A bulk donor with Rashba coupling

In effective atomic units, H = ½p² + 1.5(σ_xp_y − σ_yp_x) − 1/r, with Pauli matrices σ. Enclose E, the lowest level with J_z = L_z + σ_z/2 = 1/2 and odd parity in z, in the 3D continuum.

Bounds are rounded outwards (lower ones down, upper ones up). Gaps and percentages come from the printed numbers.

Without the attraction, H₀ has the lowest band ½p² − √((1.5p_y)² + (1.5p_x)²). Its minimum is at |p| = 1.5, where the energy is E₀ = −1.5²/2 = −1.125.

Absorbing the coupling into a matrix gauge field costs at most (2.25 + 2.25)/2, so the diamagnetic inequality in z > 0 gives E ≥ −0.125 − 2.25 = −2.375. Giving 0.125p² to the attraction puts its lowest level in this sector, n = 2, at −0.125/0.25. Then the band of H₀ − 0.125p² starts at −1.5²/1.5 = −1.5. Together, E ≥ −2.0000. From above, the trial function r e^(−λr) with nℓ, m, spin = 2p, 0, ↑ has ⟨H⟩ = 0.5λ² − 0.5λ, and λ = 0.5 gives E ≤ −0.125.

To prove E ≥ ε, show that H − ε has no negative eigenvalue. For a share t of the kinetic energy, write H − ε = [t(p² + λ²)/2 − 1/r] + W. The bracket is diagonal in the Sturmians, which are Coulomb functions with the common exponent λ and ⟨1/r⟩ = 1. Its entries are tλn − 1, with n = radial nodes + ℓ + 1, so only the first few are negative. If W ≥ 0, then W ≥ WP(PWP)⁻¹PW for any projector P (Aronszajn), and with P on a few Sturmians that leaves a finite matrix. For one function φ, with w = ⟨s, Wφ⟩ on each Sturmian s, the determinant changes sign, so that one negative eigenvalue is lifted, if ⟨φ, Wφ⟩ + Σw²/(tλn − 1) < 0. Sturmians left out of a table have w = 0.

Take t = 0.21, λ = 1.8 and ε = −1.77. Then the band of H₀ − 0.105p² starts at −1.5²/1.58 = −225/158. That is at least ε + tλ²/2 = −1.4298, so W ≥ 0. For the single Sturmian φ with nℓ, m, spin = 2p, 0, ↑,
  Wφ = [2.844/r + 0.15 + 1.5(σ_xp_y − σ_yp_x)]φ.
The table has each operator's element between s and φ at λ = 1. By scaling, w is their sum with the weights 0.15/1.8 ≈ 0.083333 and 1.5, plus 2.844 for s = φ.
s (nℓ, m, spin) | overlap | σ_xp_y − σ_yp_x | w | tλn − 1 | w²/(tλn − 1)
2p, 0, ↑ | 2 | 0 | 3.011 | −0.244 | −37.16
3p, 0, ↑ | −1 | 0 | −0.08333 | 0.134 | 0.05182
3d, 1, ↓ | 0 | −√2 | −2.121 | 0.134 | 33.57
The last column and ⟨φ, Wφ⟩ = 3.011 add up to −0.53 < 0. That lifts the bracket's only negative entry, so E ≥ −1.77.

Now P takes all Sturmians with n ≤ N. The upper bound is Rayleigh–Ritz's in the same shells, with its own λ, and both are checked in interval arithmetic.
N | functions | λ | t | lower | upper | gap/binding | seconds, given λ
2 | 1 | 1.9 | 0.2 | −1.77 | −0.1 | 8.1 | 0.008
3 | 3 | 1.7 | 0.18 | −1.64 | −0.82 | 4.0 | 0.008
4 | 6 | 1.7 | 0.15 | −1.55 | −1.04 | 2.5 | 0.009
6 | 15 | 1.7 | 0.111 | −1.44 | −1.241 | 0.96 | 0.01
8 | 28 | 1.7 | 0.093 | −1.377 | −1.301 | 0.37 | 0.009
11 | 55 | 1.7 | 0.08 | −1.342 | −1.3257 | 0.079 | 0.01
15 | 105 | 1.7 | 0.077 | −1.33217 | −1.33083 | 0.0065 | 0.02
21 | 210 | 1.7 | 0.077 | −1.331376 | −1.331351 | 1.2e-4 | 0.04
29 | 406 | 1.7 | 0.077 | −1.331362774 | −1.331362695 | 3.8e-7 | 0.2
The binding energy obeys 0.206362695 ≤ E₀ − E ≤ 0.206362774, and relative gaps use its lower end. The earlier lower bounds fall short of the best upper one by 506% (diamagnetic inequality), 324% (shared kinetic energy) and 213% (one-function projection).

Perturbation theory from −1/8 adds −2.25 (ℓ = 2) at second order. Its total, −2.38, is below the best lower bound by 508% of the binding energy.

Keeping only the lowest angular momenta, at N = 21 and the same λ, with t searched afresh:
max ℓ | its weight in ψ at N = 29 (uncertified) | lower | upper
1 | 0.1228 | −1.80 | −0.1
2 | 0.2004 | −1.64 | −0.86
3 | 0.1931 | −1.55 | −1.07
4 | 0.1686 | −1.49 | −1.20
5 | 0.1161 | −1.429 | −1.256

The best Ritz function's moments (uncertified), with the first trial's in brackets, are ⟨1/r⟩ ≈ 0.389 (0.250), ⟨r⟩ ≈ 3.28 (5.00), ⟨σ_xp_y − σ_yp_x⟩ ≈ −1.52 (0) and ⟨σ_z⟩ ≈ 0.0106 (1.00).

Varying a factor on the coupling:
factor | E₀ | binding at least | at most
0.3 | −0.10125 | 0.16399 | 0.16400
0.7 | −0.55125 | 0.19621 | 0.19622
1 | −1.125 | 0.20636 | 0.20637
1.4 | −2.205 | 0.21295 | 0.21298

The sector's lowest level of H + g(σ_xp_y − σ_yp_x) is concave in g, and its slope is the mean ⟨σ_xp_y − σ_yp_x⟩. So the chords between lower bounds at ±g and E ≤ −1.331362695 enclose that mean.
g | lower at g | lower at −g | mean ≥ | ≤
0.4 | −2.016288890 | −0.802720641 | −1.72 | −1.32
0.04 | −1.392781399 | −1.271508607 | −1.536 | −1.496
0.005 | −1.338954495 | −1.323795498 | −1.5184 | −1.5134